Ising model on the trillium lattice, with J₁, J₂ and J₃

The infinite trillium lattice has sites (2,1,−1), (0,0,0), (−1,2,1), (1,−1,2), repeated with periods (4,0,0), (0,4,0) and (0,0,4), with metric R² = x² + y² + z². Each site has a spin σ = ±1, and H = Σ J σᵢσⱼ, counting each pair once, with couplings labelled by symmetry class.

class | R² | example | pairs per site
1 | 6 | (2,1,−1) to (0,0,0) | 3
2 | 14 | (0,0,0) to (3,2,1) | 6
3 | 16 | (0,0,0) to (4,0,0) | 3

Bound the ground-state energy per site, E₀, for (J₁, J₂, J₃) = (3, −1, −1), (3, 1, 1), (3, −1, 2), (−3, −1, 3) and (−5, 1, −1).

With spatial averages C = ⟨σᵢσⱼ⟩, the energy per site is E = 3J₁C₁ + 6J₂C₂ + 3J₃C₃. An inequality that holds in every state of a small cluster can be averaged over all the cluster's symmetry images. That makes it a linear constraint on these moments in any configuration, periodic or not. Below, a, b, c, … are the values on a cluster's sites, in order, and brackets give the classes of their pairs. Each step adds a constraint that the last optimum violates, and minimizes E again. The steps were picked from a wider search, with the final certificate known.

For (3, −1, −1), E = 9C₁ − 6C₂ − 3C₃. Term by term, E ≥ −18 at the moments (C₁, C₂, C₃) = (−1, 1, 1).
On the triangle a (0,0,0), b (4,0,0), c (3,2,1) [bc in class 1; ac in 2; ab in 3], ⟨(b+c−a)²⟩ = 3 + 2C₁ − 2C₂ − 2C₃ ≥ 1, as the sum is odd, so L₁ = 1 + C₁ − C₂ − C₃ ≥ 0. It was −2 at the last optimum; now linear programming gives E ≥ −12 at (−1, 1, −1).
On the equilateral triangle a (−2,1,−1), b (0,0,0), c (−1,2,1) [all pairs in class 1], (a+b+c)² ≥ 1 gives L₂ = 1 + 3C₁ ≥ 0. It was −2; now E ≥ −8 at (−1/3, 1, −1/3).
On (0,0,0), (3,2,1), (1,3,2) [bc in 1; ab, ac in 2], (b+c−a)² ≥ 1 gives L₃ = 1 + C₁ − 2C₂ ≥ 0. It was −4/3; now E ≥ −6 at (−1/3, 1/3, 1/3).
On a (2,1,−1), b (0,0,0), c (4,0,0), d (3,2,1), e (1,−1,2) [ab, ac, ad, be, cd in 1; ae, bd, ce, de in 2; bc in 3], ⟨(a−b+c+d−e)²⟩ = 5 + 6C₁ − 8C₂ − 2C₃ ≥ 1, so L₄ = 2 + 3C₁ − 4C₂ − C₃ ≥ 0. It was −2/3; now E ≥ −16/3 at (−1/3, 1/9, 5/9).
The certificate is E + 16/3 = 2L₁ + (4/3)L₂ + L₄, in which no term is negative. From above, a search of periodic cells suggests σ = −1 only where z ≡ 0 mod 3 (12-site cell). Per cell 24 of 36, 32 of 72 and 8 of 36 pairs are antiparallel, which matches the optimum, so E₀ = −16/3.
Relative to the ordering energy (a uniformly random configuration’s energy minus this one’s), 16/3, the gap went 238%, 125%, 50%, 13%, 0, and dropping one constraint reopens it to 13% (L₁), 50% (L₂) or 13% (L₄). For general couplings the multipliers are 2J₂ − 4J₃ on L₁, (3J₁ + 4J₂ + J₃)/3 on L₂ and J₃ − 2J₂ on L₄. Varying J₂ alone, the proof holds for −2 ≤ J₂ ≤ −1/2. Below −2 the structure is beaten by σ = +1 everywhere, with moments (1, 1, 1). Above −1/2 it is beaten by σ = −1 only where x ≡ 1 mod 2 (4-site cell), with moments (−1/3, −1/3, 1).

For (3, 1, 1), E = 9C₁ + 6C₂ + 3C₃. With L₁ to L₄, E ≥ −12 at (−1/3, −1, −1).
On (2,1,−1), (0,0,0), (4,0,0) [ab, ac in 1; bc in 3], (a+b+c)² ≥ 1 gives L₅ = 1 + 2C₁ + C₃ ≥ 0. It was −2/3; now E ≥ −10 at (−1/3, −1, −1/3).
On (1,3,−2), (0,0,0), (3,2,1) [all pairs in class 2], (a+b+c)² ≥ 1 gives L₆ = 1 + 3C₂ ≥ 0. It was −2; now E ≥ −6 at (−1/3, −1/3, −1/3).
On a (2,1,−1), b (0,0,0), c (4,0,0), d (3,2,1), e (2,1,3) [ab, ac, ad, cd, de in 1; bd, be, ce in 2; ae, bc in 3], ⟨(a+b+c+d+e)²⟩ = 5 + 10C₁ + 6C₂ + 4C₃ ≥ 1, so L₇ = 2 + 5C₁ + 3C₂ + 2C₃ ≥ 0. It was −4/3; now E ≥ −4 at (−1/3, −1/3, 1/3).
On the sites of L₄, ⟨(a+b+c+d+e)²⟩ = 5 + 10C₁ + 8C₂ + 2C₃ ≥ 1, so L₈ = 2 + 5C₁ + 4C₂ + C₃ ≥ 0. It was −2/3; now E ≥ −18/5 at (−1/3, −1/15, −1/15).
On a (2,1,−1), b (0,0,0), c (4,0,0), d (3,−2,1), e (3,2,1), f (1,−1,2), g (2,1,3) [ab, ac, ae, bf, cd, ce, df, eg, fg in 1; ad, af, bd, be, bg, cf, cg, dg, ef in 2; ag, bc, de in 3], ⟨(a+b+c+d+e+f+g)²⟩ = 7 + 18C₁ + 18C₂ + 6C₃ ≥ 1, so L₉ = 1 + 3C₁ + 3C₂ + C₃ ≥ 0. It was −4/15; now E ≥ −10/3 at (−1/3, 1/9, −1/3).
The certificate is E + 10/3 = (1/3)L₂ + L₅ + 2L₉. Take σ = −1 only at (2,1,−5), (4,0,−4), (0,4,−4), (4,4,−4), (−1,−2,−3), (3,−2,−3), (−1,2,−3), (7,2,−3), (1,7,−2), (−2,−3,−1), (2,1,−1), (6,1,−1), (−2,5,−1), (2,5,−1), (−4,0,0), (0,0,0), (−4,4,0), (4,4,0), (0,8,0), (0,12,0), (−1,−6,1), (−5,−2,1), (3,−2,1), (−1,2,1), (3,10,1), (1,−9,2), (1,−5,2), (1,−1,2), (5,−1,2), (1,3,2), (5,3,2), (1,7,2), (5,7,2), (−2,−3,3), (−6,1,3), (−2,1,3), (6,5,3), (4,0,4), (−4,4,4), (0,4,4), (−1,−2,5), (−5,2,5), (3,2,5), (−3,−1,6), (1,−1,6), (1,3,6), (2,−3,7), (−2,1,7), with periods (8,0,8), (0,8,8), (8,8,−8) (96-site cell). Per cell 192 of 288, 264 of 576 and 174 of 288 pairs are antiparallel, and the moments are (−1/3, 1/12, −5/24), so −10/3 ≤ E₀ ≤ −25/8. The gap, 1/8 + 2·(1/24) = 5/24, comes from L₅ = 1/8 and L₉ = 1/24. The search did not close it.
Relative to the ordering energy, 25/8, the gap went 284%, 220%, 92%, 28%, 15%, 6.7%, and dropping one constraint widens it to 11% (L₂) or 15% (L₉). Dropping just L₅ costs nothing. The simpler choice of σ = −1 only where x − y + z ≡ 0, 2 mod 8 (8-site cell) has moments (0, 0, −1), so the certificate's nonzero term is L₂ = 1, and it lies (1/3)·1 = 1/3 above the lower bound.

For (3, −1, 2), E = 9C₁ − 6C₂ + 6C₃. With L₁ to L₉, E ≥ −9 at (0, 1/2, −1).
On (0,0,0), (4,0,0), (2,1,3) [ac, bc in 2; ab in 3], (a+b−c)² ≥ 1 gives L₁₀ = 1 − 2C₂ + C₃ ≥ 0. It was −1; now E ≥ −7 at (−1/3, 1/3, −1/3).
The certificate is E + 7 = L₂ + 3L₅ + 3L₁₀. Take σ = −1 only where 2x + y + z ≡ 0, 1, 3 mod 8 (8-site cell). Per cell 16 of 24, 16 of 48 and 16 of 24 pairs are antiparallel, which matches the optimum, so E₀ = −7.
Relative to the ordering energy, 7, the gap went 29%, 0, and dropping one constraint reopens it to 8.2% (L₅) or 29% (L₁₀). Dropping just L₂ costs nothing. As C₃ = −1/3 − (2/3)L₂ + L₅, any configuration within ε of E₀ has −1/3 − (2/3)ε ≤ C₃ ≤ −1/3 + (1/3)ε.

For (−3, −1, 3), E = −9C₁ − 6C₂ + 9C₃. With L₁ to L₁₀, E ≥ −18 at (1, 0, −1).
On the sites of L₅, (b+c−a)² ≥ 1 gives L₁₁ = 1 − 2C₁ + C₃ ≥ 0. It was −2; now E ≥ −9 at (0, 0, −1).
The certificate is E + 9 = 3L₁₀ + (9/2)L₁₁ + (3/2)(1 + C₃). Take σ = −1 only where x − y + z ≡ 0, 2 mod 8 (8-site cell). Per cell 12 of 24, 24 of 48 and 24 of 24 pairs are antiparallel, which matches the optimum, so E₀ = −9.
Relative to the ordering energy, 9, the gap went 100%, 0, and dropping one constraint reopens it to 33% (L₁₀) or 100% (L₁₁). For general couplings the multipliers are −3J₂ on L₁₀, −3J₁/2 on L₁₁ and (3J₁ + 6J₂ + 6J₃)/2 on (1 + C₃). Varying J₃ alone, the proof holds for J₃ ≥ 5/2. Below 5/2 the structure is beaten by σ = +1 everywhere, with moments (1, 1, 1).

For (−5, 1, −1), E = −15C₁ + 6C₂ − 3C₃. With L₁ to L₁₁, E ≥ −20 at (1, −1/3, 1).
On the sites of L₁, (a−b+c)² ≥ 1 gives L₁₂ = 1 − C₁ + C₂ − C₃ ≥ 0. It was −4/3; now E ≥ −12 at (1, 1, 1).
The certificate is E + 12 = 3L₁₁ + 6L₁₂ + 3(1 − C₁). Take σ = +1 everywhere. Per cell 0 of 12, 0 of 24 and 0 of 12 pairs are antiparallel, which matches the optimum, so E₀ = −12.
Relative to the ordering energy, 12, the gap went 67%, 0, and dropping one constraint reopens it to 33% (L₁₁) or 67% (L₁₂). As C₃ = 1 + L₁₁ − 2(1 − C₁), and C₃ ≤ 1 always, any configuration within ε of E₀ has 1 − (2/3)ε ≤ C₃ ≤ 1.

The searches whose results were kept took 2 s.